Lower bounds from smaller clusters, for t K⁺ p̄ p̄

Four point charges move in continuous three-dimensional space, with H = Σ pᵢ²/2mᵢ + Σᵢ<ⱼ qᵢqⱼ/rᵢⱼ and ħ = 1. Particles 1 to 4 are t, p̄, p̄, K⁺, with charges +1, −1, −1, +1 and masses 26.58, 8.88, 8.88, 4.672 in muon masses, so that energies are in muonic hartree. Only Coulomb forces act, and nothing decays. E is the bottom of the spectrum, at zero total momentum, with identical particles symmetric in space. Labels such as 12 name groups of particles. Bound E by splitting H.

Bounds are rounded outwards (lower ones down, upper ones up). Gaps, and percentages of them, come from the printed numbers.

If H is split into pieces, E is at least the sum of their ground energies. An attraction −g/r with kinetic energy νk²/2, where the momentum k is conjugate to the separation, has the ground energy −g²/(2ν). An isolated pair has ν = 1/mᵢ + 1/mⱼ:
attracting pairs | g | ν | energy alone
12, 13 | 1 | 1/26.58 + 1/8.88 | −3.328
24, 34 | 1 | 1/8.88 + 1/4.672 | −1.531

Drop the repulsions (14, 23) and divide each particle's kinetic energy equally among its attractions. Rounded down, the pairs get ν₁₂ = ν₁₃ = 0.07511; ν₂₄ = ν₃₄ = 0.1633, so E ≥ −½[2 × 1/0.07511 + 2 × 1/0.1633] ≥ −19.438. Better, particle 1 gives 0.5 to 12 and 0.5 to 13; 2 gives 0.89 to 12 and 0.11 to 24; 3 gives 0.89 to 13 and 0.11 to 34; 4 gives 0.5 to 24 and 0.5 to 34. Then ν₁₂ = ν₁₃ = 0.1190; ν₂₄ = ν₃₄ = 0.1194, and E ≥ −½[2 × 1/0.1190 + 2 × 1/0.1194] ≥ −16.779.

At zero total momentum p₁ can be eliminated, and any combination Σcₙpₙ with cⱼ − cᵢ = 1 (and c₁ = 0) is conjugate to the separation of i and j. A semidefinite program picks
k₁₂ = p₂ + 0.183p₃ + 0.402p₄, ν₁₂ = 0.13
k₁₃ = 0.183p₂ + p₃ + 0.402p₄, ν₁₃ = 0.13
k₂₄ = −0.267p₂ + 0.097p₃ + 0.733p₄, ν₂₄ = 0.1948
k₃₄ = 0.097p₂ − 0.267p₃ + 0.733p₄, ν₃₄ = 0.1948
To three decimals, Σνk² is 0.15p₂² + 0.15p₃² + 0.251p₄² + 0.075p₂·p₃ + 0.075p₂·p₄ + 0.075p₃·p₄, and twice the kinetic energy is 0.15p₂² + 0.15p₃² + 0.252p₄² + 0.075p₂·p₃ + 0.075p₂·p₄ + 0.075p₃·p₄. Unrounded, the latter minus the former is positive semidefinite. So E ≥ −½[2 × 1/0.13 + 2 × 1/0.1948] ≥ −12.826.

A triple can also keep part of a repulsion. Each takes a positive part of the kinetic form, which fixes its three ν (rounded here, with their shares of the isolated values; the rest of each is spent in triples that lack that pair). Its energy is at least inf (hφ)/φ for its Hamiltonian h and any φ > 0 (Barta). Here log φ is a polynomial of 255 terms in compactified distances, and Bernstein expansions verify the infimum. With optimized shares:
123: potential −0.64/r₁₂ − 0.64/r₁₃ + 0.7/r₂₃, with ν₁₂ = 0.08509 (57%), ν₁₃ = 0.08509 (57%), ν₂₃ = 0.05874 (26%). Its pair 12 alone would have −2.407, and the triple is above −2.4349.
124 (and likewise 134): potential −0.36/r₁₂ − 0.61/r₂₄ + 0.5/r₁₄, with ν₁₂ = 0.06293 (42%), ν₂₄ = 0.15111 (46%), ν₁₄ = 0.03068 (12%). Its pair 24 alone would have −1.231, and the triple is above −1.2400.
234: potential −0.39/r₂₄ − 0.39/r₃₄ + 0.3/r₂₃, with ν₂₄ = 0.1412 (43%), ν₃₄ = 0.1412 (43%), ν₂₃ = 0.0019 (0.84%). Its pair 24 alone would have −0.5386, and the triple is above −0.7663.
So E ≥ −2.4349 − 2 × 1.2400 − 0.7663 ≥ −5.682.

Alternatively, keep all six forces. At each distance R of its nuclei, a hydrogen molecule's electrons lie above the clamped curve W(R), which includes 1/R and is bounded below separately. Let −ε(s) be the resulting lower bound on the nuclear motion sk²/2 + W, so that ε(0) = 1.1746. Let 2 and 3 play the molecule's electrons, with an inverse mass of at least a = 0.1126, and keep only the relative motion of 1 and 4, whose inverse masses, rounded down, add up to ν = 0.25162. Scaling gives s = ν/a ≥ 2.2, and E ≥ −ε/a = −1.0118/0.1126 ≥ −8.986. Better, give a share θ of the whole potential to this molecule, with a = 0.1118, and the rest to a second, of opposite charges, in which 1 and 4 play the electrons, with inverse mass b = 0.03762. What is left lets the nuclei vibrate with s = (0.25162 − 2b)/a ≥ 1.5 and (0.2252 − 2a)/b ≥ 0.042. So E ≥ −1.0118θ²/a − 1.1168(1 − θ)²/b, whose maximum, near θ = 0.766, is at least −6.936. The value ε = 1.0118 isn't set by the well, but is all that is proved about W beyond R = 170.

From above, 200 correlated Gaussians give E ≤ −5.035, in ball arithmetic. Relative to that energy:
pieces | E ≥ | gap | seconds
pairs, equal shares | −19.438 | 286% | –
pairs, tuned shares | −16.779 | 233% | –
pairs, mixed momenta | −12.826 | 155% | 0.02
triples | −5.682 | 13% | 56
one hydrogen molecule | −8.986 | 78% | –
two hydrogen molecules | −6.936 | 38% | –
Thus −5.682 ≤ E ≤ −5.035, from the row for triples. Triples close 92% of the gap that pairs leave.

The rest is uncertified. The triples' own trial energies add up to −5.633, so up to about 7.6% of their gap comes from bounding them, and the rest from the splitting. With the repulsions dropped, the best triples would give about −12.5. In the Gaussian state the repulsion is 1.99 (14) and 2.28 (23), or 55% of the pairs' gap of 7.791. Each triple's mean in that state exceeds its bound. The last column is the loss, relative to |E|, of the best splitting without that triple and its copies.
triple | mean | excess, over all copies | loss without it
123 | −2.2982 | 0.1367 | 35%
124 (×2) | −1.0741 | 0.3318 | 53%
234 | −0.5887 | 0.1776 | 13%

The relaxations' optimal ⟨1/r⟩, beside the Gaussian state's:
pairs | coupling | pairs' optimum | triples' optimum | Gaussians
12, 13 | −1 | 7.69 | 4.7 | 4.66
14 | +1 | dropped | 1.6 | 1.99
23 | +1 | dropped | 1.8 | 2.28
24, 34 | −1 | 5.13 | 2.7 | 2.51